A spin-5 Bose gas with collision energies 7, 3, 5, 0, 7, 7: bounds for all particle numbers

N bosons of spin f = 5 share one spatial mode, so each has 11 states. With n_F the number of pairs of total spin F = 0, 2, 4, 6, 8, 10,
H = 7 n₀ + 3 n₂ + 5 n₄ + 7 n₈ + 7 n₁₀.
Bound the ground-state energy E_N for every N, and the energy per pair e = lim 2E_N/N².

Bounds are rounded outwards (lower ones down, upper ones up), and the certificate's constant and x_F terms down. Gaps and percentages come from the printed numbers, and pair fractions are rounded to sum to 1.

The energy per pair is linear in the fractions x_F of pairs with each F, and any condensate bounds it from above. In one Zeeman state the x_F are squared Clebsch–Gordan coefficients, and the energies are about 7 for |5⟩, 7 for |4⟩, 4.694 for |3⟩, 5.253 for |2⟩, 4.973 for |1⟩ and 5.284 for |0⟩. The lowest has x = (0, 0, 0, 28/85, 24/95, 135/323). Among all superpositions of two Zeeman states, the following have the two lowest interior minima. The state √p |4⟩ + √(1 − p) |−3⟩ has at most 7 p² + (399/85) (1 − p)² + 4.9176 p(1 − p), which is at most 3.957 at p = 0.33. The state √p |5⟩ + √(1 − p) |−1⟩ has at most 7 p² + (1099/221) (1 − p)² + 5.2419 p(1 − p), which is at most 4.152 at p = 0.349. Varying all 11 amplitudes gives e ≤ 3.919, with x ≈ (<10⁻³, 0.110, 0.067, 0.358, 0.215, 0.250).

For k = 1, …, 10, the rank-k multipole's square, N + 2 Σ R_k(F) n_F with the 6j symbol R_k(F) = 11{5 5 F; 5 5 k}, isn't negative. So G_k = Σ R_k(F) x_F ≥ −1/(N − 1), which tends to 0. Minimizing over the x_F under such conditions bounds e from below. Start from e ≥ 0 at x₆ = 1, and each time impose the violated one that gains most. Bounds come from the unrounded minima.
1. G₅ = (−156 x₀ + 22 x₂ + 40 x₄ − 59 x₆ + 66 x₈ + 9 x₁₀)/156 is −0.378 there. Imposing G₅ ≥ 0 gives e ≥ 2.185, at x₂ = 59/81 and x₆ = 22/81. In its place, G₁ (which was −0.30) would give 1.852, G₂ (which was −0.38) would give 1.049 and G₆ (which was −0.096) would give 0.612.
2. G₁ = (−30 x₀ − 27 x₂ − 20 x₄ − 9 x₆ + 6 x₈ + 25 x₁₀)/30 is −0.737 there. Imposing G₁ ≥ 0 gives e ≥ 3.541, at x₆ = 42/85, x₈ = 41/95 and x₁₀ = 24/323. In its place, G₆ (which was −0.30) would give 2.862, G₈ (which was −0.23) would give 2.580 and G₃ (which was −0.23) would give 2.508.
3. G₂ = (390 x₀ + 277 x₂ + 60 x₄ − 149 x₆ − 174 x₈ + 225 x₁₀)/390 is −22/65 there. Imposing G₂ ≥ 0 gives e ≥ 3.831, at x₂ ≈ 0.15385, x₆ ≈ 0.36471, x₈ ≈ 0.24210 and x₁₀ ≈ 0.23934.
4. G₆ = (13260 x₀ − 5066 x₂ + 2040 x₄ − 1271 x₆ + 4614 x₈ + 225 x₁₀)/13260 is −0.00543 there. Imposing G₆ ≥ 0 gives e ≥ 3.853, at x₂ ≈ 0.140, x₄ ≈ 0.021, x₆ ≈ 0.364, x₈ ≈ 0.232 and x₁₀ ≈ 0.243.
All 10 now hold. As Σ x_F = 1,
7 x₀ + 3 x₂ + 5 x₄ + 7 x₈ + 7 x₁₀ ≥ 3.8527 + 5.575 G₅ + 1.83 G₁ + 2.138 G₂ + 3.955 G₆ + 4.4593 x₀,
so for every N, 3.8527 N(N − 1) − 13.498 N ≤ 2E_N ≤ 3.919 N(N − 1). This certificate is rounded. The unrounded one, which isn't printed, proves the stronger 3.853.

Unrounded, the best condensate has, for k ≤ 8, G₁ ≈ 0, G₂ ≈ 8.8×10⁻⁵, G₃ ≈ 0.12, G₄ ≈ 0.11, G₅ ≈ 0.0025, G₆ ≈ 0.013, G₇ ≈ 0.20, G₈ ≈ 0.096. With its energy rounded up to 3.919, the excess of 0.0663 over 3.8527 comes from the certificate's terms (multiplier times value in the unrounded state), led by 3.955·0.0130 for G₆ (78%) and 5.575·0.00253 for G₅ (21%). The other 1% is rounding and smaller terms.

Any q of the bosons have at least the q-particle ground energy, so that energy per pair also bounds e. It can be taken for the plain H, or after subtracting the best multiples of the G_k.
q | levels | e ≥, plain | e ≥, with G_k | gap | time
2 | 6 | 0.000 | 3.853 | 5.9% | 1 ms
3 | 18 | 1.101 | 3.853 | 5.9% | 80 ms
4 | 55 | 2.234 | 3.853 | 5.9% | 0.2 s
6 | 338 | 2.621 | 3.853 | 5.9% | 0.7 s
Gaps are shares of 111/22 − 3.919, the gain over the mean pair energy. So 3.853 ≤ e ≤ 3.919, with the lower bound from the unrounded certificate. With the energy capped at that upper bound, the linear program proves that the optimal condensate has x₀ ≤ 0.008 and a spin per boson, √(30 G₁), of at most 0.99.

At finite N, the bounds on E_N are:
N | ≥ (same certificate) | ≥ (linear program at this N) | ≤ (diagonalization) | ≤ (condensate)
5 | 4.7 | 11.6 | 26.0 | 39.2
6 | 17.2 | 25.4 | 39.4 | 58.8
8 | 53.8 | 64.5 | 86.6 | 109.8
9 | 77.9 | 89.8 | 113.7 | 141.1
12 | 173.2 | 188.7 | 221.2 | 258.7